Zero-point isotope shift between ²⁸Si¹²C⁻ and ²⁸Si¹³C⁻

The ²Σ⁺ state of ²⁸Si¹²C⁻, not rotating and with electron spin ignored, is modelled in cm⁻¹ on the whole line by

H = −6.50384 d²/dx² + V, V = 39590y² + 1900y³ + 600y⁴ − 800y⁵, y = 1 − e⁻ˣ < 1.

Here x = 1.8(r − 1.691) for a bond length r in Å, and the reduced mass 8.39792 u gives the kinetic coefficient K = 6.50384. V was fitted to CCSD(T)/def2-TZVPPD energies from 1.45 to 2.02 Å (rms error 3 cm⁻¹ about its unrounded minimum) and made to keep a single well outside that range; the rounded numbers define H.

For ²⁸Si¹³C⁻ (reduced mass 8.87729 u) V is the same and K = 6.15263. With E(K) the lowest eigenvalue, bound Δ = E(6.50384) − E(6.15263), and the rms spread of r in ²⁸Si¹²C⁻. All claims are about this model, not about experiment.

Bounds, including derived ones and any figure marked "at least", are rounded outwards (lower ones down, upper ones up). Percentages of Δ come from the printed bounds, and ⟨V⟩ is the printed upper bound less the kinetic energy.

Sturm's theorem gives V ≥ 38860(y + 0.0003)² − 0.19, a Morse curve, so at each K used below

E(K) ≥ 1.0003√(38860K) − K/4 − 0.19.

This is 501.06 for ²⁸Si¹²C⁻ and 487.38 for ²⁸Si¹³C⁻. The state exp(−px − be⁻ˣ) has kinetic energy Kp/2. For ²⁸Si¹²C⁻, p = 77.54 and b = 78 give 252.15388 and ⟨V⟩ ≈ 253.79667, so E ≤ 505.95055, with energy variance 5.380. For ²⁸Si¹³C⁻, p = 79.74 and b = 80.2 give 245.30536 and ⟨V⟩ ≈ 246.83425, so E ≤ 492.13961, with energy variance 4.957. From V ≥ 38900(y + 0.0008)² − 2, the next levels are at least 1493 and 1452.9. Temple's inequality subtracts 5.380/987.05 and 4.957/960.76, leaving the lower bounds 505.94509 and 492.13444.

Subtracting gives 8.9 ≤ Δ ≤ 18.6 with the Morse bound. But H is linear in K, so E(K) is concave, and the slope Δ/0.35121 lies between those of chords reaching a distance h further out on either side, to fictitious masses. Errors in E are then multiplied by 0.35121/h, while curvature costs more as h grows. With h = 3, the Morse formula gives E(9.50384) ≥ 605.33 and E(3.15263) ≥ 349.14, so

(605.33 − 505.95055)/3 ≤ Δ/0.35121 ≤ (492.13961 − 349.14)/3, or 11.6 ≤ Δ ≤ 16.8.

The table repeats this with three grades of bound on E, each also calculated at the fictitious masses. The last multiplies the trial state by a sextic in y (6 ms per mass), which gives [505.948653, 505.948654] and [492.137822, 492.137823] for the two real ones.

Δ from | Morse | Temple | Temple, 7 functions
subtraction | [8.9, 18.6] | [13.805, 13.817] | [13.810830, 13.810832]
h = 3 | [11.6, 16.8] | [12.3, 16.4] | [12.3, 16.4]
h = 0.9 | [11.1, 16.3] | [13.1, 14.6] | [13.1, 14.6]
h = 0.2 | [4, 23] | [13.50, 14.14] | [13.51, 14.13]
h = 0.06 | [−16, 42] | [13.55, 14.08] | [13.58, 14.05]
h = 0.01 | [−159, 181] | [13.41, 14.20] | [13.61, 14.02]

With the Morse bound, chords at h = 3 narrow the width from 70% of Δ to 38%. With Temple's, subtraction (0.087% of Δ) beats the best chords (3.8%, at h = 0.06). With 7 functions, subtraction (1.4×10⁻⁵% of Δ) beats the best chords (3.0%, at h = 0.01). The table's best ends give 13.810830 ≤ Δ ≤ 13.810832 cm⁻¹. The harmonic rule √39590·(√6.50384 − √6.15263) = 13.89089 is too high by at least 0.080; less the Morse term 0.35121/4 it is 13.80309, too low by at least 0.0077.

The slope dE/dK is ⟨−d²/dx²⟩. Chords to K = 6.50384 ± 0.007, with 11 functions, put it between 38.7717 and 38.7928, so Heisenberg's inequality gives Var x ≥ 1/(4·38.7928). In the other direction, the sum rule Σₙ(Eₙ − E₀)|x₀ₙ|² = 6.50384 gives Var x ≤ 6.50384/(E₁ − E₀). From V ≥ 39000(y + 0.002)² − 8, E₂ ≥ 2474, and Lehmann's method with 10 functions proves E₁ − E₀ ≥ 1003.01. Dividing by the scale 1.8 Å⁻¹, the rms spread of r in ²⁸Si¹²C⁻ lies in [4.459, 4.474] pm. A grid solution has 4.467 pm, with 0.59% of the sum rule beyond n = 1 (both uncertified). The harmonic value 4.4474 pm is too low by at least 0.011 pm.

Gaps and ratios use the printed bounds unless stated. Intermediate decimals and uncertified values are each rounded from full precision.